Lehmann's bounds on two ¹A₁ levels of Li₂H⁵⁺ (isosceles triangle with apex angle 120°, R = 2 bohr)

Two electrons move in the continuum around fixed nuclei: Li(1) and Li(2) are each a distance R from H, at an angle of 120°, where R = 2. In atomic units Ĥ = h₁ + h₂ + 1/r₁₂, with h = −∇²/2 − 3/r_Li(1) − 1/r_H − 3/r_Li(2). Energies omit the nuclear repulsion, 2·3/2 + 9/3.464 ≈ 5.598. The point group is C2v, with Li(1) at (0, 1.73, −0.14), H at (0, 0, 0.86) and Li(2) at (0, −1.73, −0.14). In the sector ¹A₁ (totally symmetric), the levels are E₀ ≤ E₁ ≤ …, with each multiplet counted once. Enclose the lowest few together.

Energy bounds are rounded outwards (lower ones and ρ down, upper ones up), and certified gaps are rounded up. The height above E₀ and its percentage come from the printed bounds.

The states of h below −1.18 are counted by the eigenvalues above 1 of its Birman–Schwinger kernel. Expanding that in 1950 Sturmians, with a bound on the rest, shows that eigenvalue number 28 is at most 0.978, so there are only 27: 11×a₁ + 8×b₂ + 5×b₁ + 3×a₂. Gaussian orbitals |i⟩ approximate those, and 3×a₁ + 3×b₂ + b₁ + a₂ more allow for correlation. Bounds on their residuals prove h ≥ Σ eᵢ|i⟩⟨i| − 1.18(1 − P), where P projects on all 35. These are the main ones used below, with their radius about the centre of charge, their mean inverse distance from each kind of centre (which shows where they sit) and their e:

orbital | √⟨r²⟩ | ⟨1/r_Li(1)⟩ | ⟨1/r_H⟩ | e
1a₁ | 1.80 | 1.64 | 0.51 | −5.879
1b₂ | 1.81 | 1.65 | 0.51 | −5.872
2a₁ | 1.30 | 0.59 | 1.23 | −3.384
3a₁ | 1.87 | 0.54 | 0.61 | −2.636
2b₂ | 2.0 | 0.61 | 0.65 | −2.422
3b₂ | 2.1 | 0.64 | 0.49 | −2.218
4a₁ | 2.8 | 0.51 | 0.40 | −2.196

Without repulsion a configuration has its bare energy, the sum of its e. A state with an electron outside P is only known to lie above −5.879 − 1.18 = −7.059, a ceiling on every bound from these orbitals. Bazley's projection restores part of the repulsion: by Cauchy–Schwarz, 1/r₁₂ is at least the operator that is (Q r₁₂ Q)⁻¹ on a set Q of configurations and 0 elsewhere, so that replacement lowers every level.

Alone in Q, a configuration is lifted by 1/⟨r₁₂⟩, which is less than its true ⟨1/r₁₂⟩, while the others stay at their bare energies. The lowest few are:

sector | configuration | bare | ⟨r₁₂⟩ | bare + 1/⟨r₁₂⟩ | ⟨1/r₁₂⟩
¹A₁ | (1a₁)² | −5.879 − 5.879 = −11.758 | 2.102 | −11.28 | 1.08
¹A₁ | (1b₂)² | −5.872 − 5.872 = −11.744 | 2.105 | −11.27 | 1.08
¹A₁ | 1a₁ 2a₁ | −5.879 − 3.384 = −9.263 | 2.100 | −8.79 | 0.599
¹A₁ | 1a₁ 3a₁ | −5.879 − 2.636 = −8.515 | 2.361 | −8.09 | 0.555
¹A₁ | 1b₂ 2b₂ | −5.872 − 2.422 = −8.294 | 2.441 | −7.88 | 0.617
¹A₁ | 1b₂ 3b₂ | −5.872 − 2.218 = −8.090 | 2.415 | −7.68 | 0.654
¹A₁ | 1a₁ 4a₁ | −5.879 − 2.196 = −8.075 | 3.003 | −7.74 | 0.500

That projection supplies a ρ ≤ Eₙ. Take the lowest n Ritz functions ψ of K correlated Gaussians, with upper bounds λ and residuals r = (Ĥ − λ)ψ. If their matrix of (Ĥ − x)(Ĥ − ρ) has k negative eigenvalues, then at least k levels lie between x and ρ, so Eₙ₋ₖ > x. That is Lehmann's bound. Even with half its kinetic energy, h is certified to stay above −12.9. So with T the electrons' kinetic energy and any s > 0, Ĥ + c ≥ (T + s)/2 for c = 25.8 + s/2. Dividing the product by Ĥ + c gives a weighted bound, in which (ρ + c)μ takes the place of ‖r‖² when x is near λ, for a certified μ ≥ 2⟨r|(T + s)⁻¹|r⟩. For comparison, "one by one" estimates the gap from applying that to single functions from the top down, each taking as its ρ the better of the result for the level above and Bazley's bound on it.

¹A₁ has 14·15/2 (a₁⊗a₁) + 11·12/2 (b₂⊗b₂) + 6·7/2 (b₁⊗b₁) + 4·5/2 (a₂⊗a₂) = 202 configurations. With Q made from the lowest orbitals:

orbitals | size of Q | E₀ ≥ | E₁ ≥ | E₂ ≥
1 | 1 | −11.744 | −11.283 | −9.263
2 | 2 | −11.464 | −10.388 | −9.263
3 | 4 | −11.462 | −10.377 | −8.772
4 | 7 | −11.462 | −10.376 | −8.771
6 | 10 | −11.462 | −10.369 | −8.758
9 | 18 | −11.460 | −10.357 | −8.746
13 | 35 | −11.460 | −10.333 | −8.742
27 | 123 | −11.460 | −10.319 | −8.738
31 | 154 | −11.460 | −10.289 | −8.736
35 | 202 | −11.458 | −10.202 | −8.727

Take n = 2, ρ = −8.727, s = 5 and c = 28.3. In brackets is each Ritz value's gap to its weighted lower bound, with both rounded outwards:

K | λ₀ | λ₁ | seconds
8 | −11.438 (0.721) | −9.954 (1.746) | 0.4
16 | −11.4488 (0.0839) | −10.032 (0.225) | 0.9
32 | −11.4532 (0.0088) | −10.040 (0.037) | 2.1
64 | −11.4536 (0.0015) | −10.0413 (0.0031) | 5.8
128 | −11.453727 (0.000075) | −10.04140 (0.00033) | 19
256 | −11.453730 (0.000014) | −10.041413 (0.000059) | 69

At K = 256, the certified gaps compare with the estimates from the matrix's diagonal alone:

level | ‖r‖²/(ρ − λ) | unweighted gap | μ(ρ + c)/(ρ − λ) | weighted gap | one by one
E₀ | 0.436/2.726730 ≈ 0.16 | 0.17 | 1.78×10⁻⁶·19.573/2.726730 ≈ 1.3×10⁻⁵ | 0.000014 | 2.3×10⁻⁵
E₁ | 0.372/1.314413 ≈ 0.28 | 0.29 | 3.83×10⁻⁶·19.573/1.314413 ≈ 5.7×10⁻⁵ | 0.000059 | 5.7×10⁻⁵

level | leading configurations (uncertified) | best enclosure | height above E₀
E₀ | (1a₁)² 50%, (1b₂)² 49% | [−11.453744, −11.453730] | —
E₁ | (1b₂)² 48%, (1a₁)² 47% | [−10.041472, −10.041413] | [1.412258, 1.412331] (±0.0026%)